Ising star of five spins with a mode that stretches one bond

With Pauli matrices X, Y, Z, and no cut-off on the quanta, whose energy is the unit,
H = h + a†a + gV(a + a†), g = 1,
h = X₁ + X₂ + X₃ + X₄ + X₅ + 0.5(Z₁Z₂ + Z₁Z₃ + Z₁Z₄ + Z₁Z₅),
V = Z₁Z₄.
Enclose the lowest energy E.

Bounds are rounded outwards (lower ones down, upper ones up). Gaps come from the printed numbers.

h has the lowest level −5.257. With |A|² = A†A, dropping |a + gV|² leaves h − V² ≥ −6.258, where
V² = 1.
The bound ignores the commutators
C = [h, V] = −2i(Y₁Z₄ + Z₁Y₄),
D = [V, C] = −4(X₁ + X₄),
C†C = 8 + 8X₁X₄.

Eigenstates have ⟨[H, Va]⟩ = ⟨(C − V)a − gV²⟩ = 0. Adding cg times this and its adjoint turns the square into |a + g(1 − c)V − gcC|², and leaves h − g²[(1 + c²)V² − c(1 − c)D + c²C†C]. Its lowest level, a lower bound on E for any c, is at least −5.953 at c = 0.05, −5.774 at 0.1, −5.720 at 0.15, −5.793 at 0.2 and −5.997 at 0.25 (near the best of eleven values tried, 8 ms in all). For c = 0.15 the operator is
h − 1.0225V² + 0.1275D − 0.0225C†C = −1.2025 + 0.49(X₁ + X₄) + X₂ + X₃ + X₅ + 0.5(Z₁Z₂ + Z₁Z₃ + Z₁Z₄ + Z₁Z₅) − 0.18X₁X₄.

The adiabatic bound works with the coordinate q = (a + a†)/2 instead. The zero-point energy of an oscillator of frequency κ gives a†a ≥ (1 − κ²)q² − (1 − κ)/2, and what is left can be minimized at each q. The lowest level of h + 2qV is concave in q, so it lies above its chords, and its slope is at most 2 in size. At q = −1.2, −1, …, 1.2 it is at least −5.998, −5.727, −5.496, −5.32, −5.215, −5.193, −5.258, −5.4, −5.605, −5.858, −6.146, −6.458, −6.789. With κ = 0.35 the worst piece is −4.898 − 1.56q + 0.8775q² − 0.325, at q ≈ 0.889, so E ≥ −5.917. A finer and wider grid gives −5.914 at κ = 0.35, and a coherent state at q = 0.75 gives E ≤ −5.508.

Ritz gives −5.503 with 1 quantum, −5.580 with 2, −5.6150 with 4 and −5.6169378 with 8. From below, E ≥ x if every 32×32 pivot Fₙ = h + n − x − (n + 1)g²VFₙ₊₁⁻¹V is positive, where a completed square shows Fₙ ≥ n/2 for large n. With that and Ritz at 19 quanta, E is in [−5.6169385, −5.6169384] (40 ms). Relative to the shift from h's level (≈ 0.360) the gaps are 178% (square), 29% (commutator) and 83% (adiabatic).

uncertified means | h | D | C†C
lowest level at c = 0 | −5.26 | 7.36 | 15.21
at c = 0.15 | −5.20 | 6.54 | 14.88
Ritz state, with ⟨a†a⟩ ≈ 0.39 | −5.01 | 5.69 | 14.90

As g varies, with the lower bounds on the left:
g | square | commutator (c) | adiabatic (κ) | E | coherent state
0.25 | −5.320 | −5.284 (0.15) | −5.341 (0.9) | [−5.274, −5.273] | −5.261
0.5 | −5.508 | −5.366 (0.15) | −5.463 (0.75) | [−5.328, −5.327] | −5.279
0.75 | −5.820 | −5.506 (0.15) | −5.642 (0.55) | [−5.431, −5.430] | −5.335
1 | −6.258 | −5.720 (0.15) | −5.914 (0.35) | [−5.617, −5.616] | −5.508
1.5 | −7.508 | −6.549 (0.1) | −6.913 (0.1) | [−6.481, −6.480] | −6.441
2 | −9.258 | −8.162 (0.05) | −8.539 (0.05) | [−8.067, −8.066] | −8.052